The ground-state spin of Mn₁₂ as a cubane inside an eight-membered ring

All 12 sites are Mn³⁺ (s = 2). H = Σ J Sᵢ·Sⱼ over 26 bonds (model values, cm⁻¹):
J = 12 on 1–5, 1–6, 1–12, 2–7, 3–8, 3–9, 3–10, 4–11, 5–6, 5–12, 8–9, 9–10
J = 10 on 1–3, 2–4, 6–7, 7–8, 10–11, 11–12
J = −8 on 2–6, 2–8, 4–10, 4–12
J = 6 on 1–2, 1–4, 2–3, 3–4
Without diagonalizing, which total spin from 0 to 24 has the least energy E(S)? M is the total Sᶻ.

Bounds are rounded outwards (lower ones down, upper ones up). Differences and the percentage come from the printed bounds.

Lieb–Mattis fails on the loop 1–2–3–1, with its 3 antiferromagnetic bonds. A best collinear state turns 2, 4, 6, 8, 10, 12 down and frustrates 1–3, 1–5, 2–4, 3–9, for an energy −1040 + 2×176 = −688 and |M| = 0.

S(A) sums the spins on the sites A, and a ⊗ b → c gives the sizes of two spins and of their sum. In a coupled state Sᵢ acts as gᵢS(A) (projection theorem), with g = 1 at first. Joining A to B adds the energy K times the product S(A)·S(B), where K = Σ J gᵢgⱼ over the bonds between them:
  Align S(1,9) to 4: g = 1/2.
  Align S(2,6,8) to 6: g = 1/3, inner bonds −2×8×4 = −64.
  Align S(3,5) to 4: g = 1/2.
  Align S(4,10,12) to 6: g = 1/3, inner bonds −2×8×4 = −64.
  S(4,10,12) with S₁₁, 6 ⊗ 2 → 4: product (20 − 42 − 6)/2 = −14, K = 12×(1/3) + 2×10×(1/3) = 32/3, energy −448/3; g scales by (42 − 14)/20 = 7/5 and −2/5.
  S(1,9) with S(3,5), 4 ⊗ 4 → 7: product (56 − 20 − 20)/2 = 8, K = 10×(1/2)×(1/2) + 2×12×(1/2)×(1/2) = 8.5, energy 68; g scales by 1/2 and 1/2.
  S(2,6,8) with S₇, 6 ⊗ 2 → 4: product (20 − 42 − 6)/2 = −14, K = 12×(1/3) + 2×10×(1/3) = 32/3, energy −448/3; g scales by (42 − 14)/20 = 7/5 and −2/5.
  S(2,6,7,8) with S(4,10,11,12), 4 ⊗ 4 → 8: product (72 − 20 − 20)/2 = 16, K = 10×(7/15)×(7/15) = 98/45, energy 1568/45; g scales by 1/2 and 1/2.
  S(1,3,5,9) with S(2,4,6,7,8,10,11,12), 7 ⊗ 8 → 1: product (2 − 56 − 72)/2 = −63, K = 4×6×(7/30)×(1/4) + 8×12×(7/30)×(1/4) = 7, energy −441.
So min E ≤ −2×64 − 2×448/3 + 68 + 1568/45 − 441 = −34417/45, with S = 1. A matrix-product state certifies E(1) ≤ −794.77. Any sector with a lower bound above that is out.

Split H − 54M into solvable pieces, whose minima add up to a lower bound. M′ is a piece's own M:
  4 S₂·S₄ − 12M′ is least at 2 ⊗ 2 → 2: 4×(−3) − 12×2 = −36
  −8 S₂·S₆ is least at 2 ⊗ 2 → 4: 8×(−4) = −32; likewise S₂·S₈, S₄·S₁₀ and S₄·S₁₂
  6 S₂·S₇ − 12M′ is least at 2 ⊗ 2 → 1: 6×(−5) − 12×1 = −42; likewise S₄·S₁₁
  2 S₅·S₆ − 6M′ is least at 2 ⊗ 2 → 2: 2×(−3) − 6×2 = −18; likewise S₅·S₁₂, S₈·S₉ and S₉·S₁₀
  7 S₆·S₇ − 12M′ is least at 2 ⊗ 2 → 1: 7×(−5) − 12×1 = −47; likewise S₇·S₈, S₁₀·S₁₁ and S₁₁·S₁₂
  2 S₁·S(3,6,12) is least at 2 ⊗ 6 → 4: 2×(−14) = −28; likewise S₃·S(1,8,10)
  3 S₇·S(2,6) − 9M′ is least at 2 ⊗ 4 → 2: 3×(−10) − 9×2 = −48; likewise S₇·S(2,8), S₁₁·S(4,10) and S₁₁·S(4,12)
  3 S(1,5,6)² − 15M′ is least at spin 2: 3×6 − 15×2 = −12; likewise S(1,5,12)², S(3,8,9)² and S(3,9,10)²
  3 S(1,2,3,4)² − 12M′ is least at spin 1: 3×2 − 12×1 = −6
  4 S(1,5)·S(6,12) − 12M′ is least at 4 ⊗ 4 → 2: 4×(−17) − 12×2 = −92; likewise S(3,9)·S(8,10)
Bonds in several pieces get their full J: 6 + 2×2 = 10 on 1–3; 2×6 = 12 on 1–5; 6 + 4 + 2 = 12 on 1–6, 5–6; 6 + 4 = 10 on 2–4; 6 + 2×3 = 12 on 2–7; 7 + 3 = 10 on 6–7 (and bonds equivalent by symmetry). The pieces' fields total 2×15 + 2×12 = 54 on 1, 3; 3×12 + 2×9 = 54 on 2, 4, 7, 11; 2×15 + 12 + 2×6 = 54 on 5, 9; 15 + 2×12 + 9 + 6 = 54 on 6, 8, 10, 12. Subtract the squares' s(s+1) terms, 288. The sum is −36 − 4×32 − 2×42 − 4×18 − 4×47 − 2×28 − 4×48 − 4×12 − 6 − 2×92 − 288 = −1282, so at M = S, E(S) ≥ −1282 + 54S. That reaches −794.77 at S ≈ 9.02, and excludes S ≥ 10.

A moment bound minimizes ⟨H⟩ requiring only ⟨O†O⟩ ≥ 0 for spin polynomials O of a given degree, and that S² acts as S(S+1) in the moments used. Optimality adds two facts about a sector's lowest state: ⟨[H, Sᵢ·Sⱼ×Sₖ]⟩ = 0, and ⟨[O, [H, O]]⟩ ≥ 0 for O = Σ c Sᵢ·Sⱼ. Certified bounds on E(S) (costs are for S = 1), with a dash where one wasn't run:
S | multiplets | degree 1 (23 moments, <0.1 s) ≥ | degree 2 (630, 1 s) ≥ | + optimality (630, 2 s) ≥ | trial ≤
0 | 383,251 | −1032.01 | −796.26 | −795.60 | −792.95
1 | 1,106,886 | −1039.45 | −799.97 | −799.20 | −794.77
2 | 1,709,566 | −1032.04 | −793.74 | −792.81 | −787.03
3 | 2,134,286 | −1019.23 | −781.49 | – | –
4 | 2,353,626 | −1002.01 | −764.42 | – | –
5 | 2,371,666 | −980.25 | −742.30 | – | –
6 | 2,219,426 | −953.82 | −715.01 | – | –
7 | 1,945,581 | −922.59 | −682.44 | – | –
8 | 1,605,251 | −886.42 | −644.47 | – | –
9 | 1,249,666 | −845.18 | −601.00 | – | –
The spins not listed are already excluded.

Degree 1 removes none; degree 2 removes S = 2 to 9; optimality removes none. E(1) is enclosed to 4.43 cm⁻¹ (0.56% of 794.77). The bounds don't decide between S = 0 and 1. The trial energy for S = 0 is 1.82 cm⁻¹ above that for 1, and E(0) is enclosed to 2.65.

Uncertified mean ⟨Sᶻᵢ⟩ at M = S = 1 in the last relaxation (trial state in brackets): −0.77 (−0.77) on {1,3}, 1.05 (1.06) on {2,4}, −0.88 (−0.91) on {5,9}, 1.01 (1.02) on {6,8,10,12}, −0.91 (−0.93) on {7,11}. Over all sites they add up to M, apart from rounding.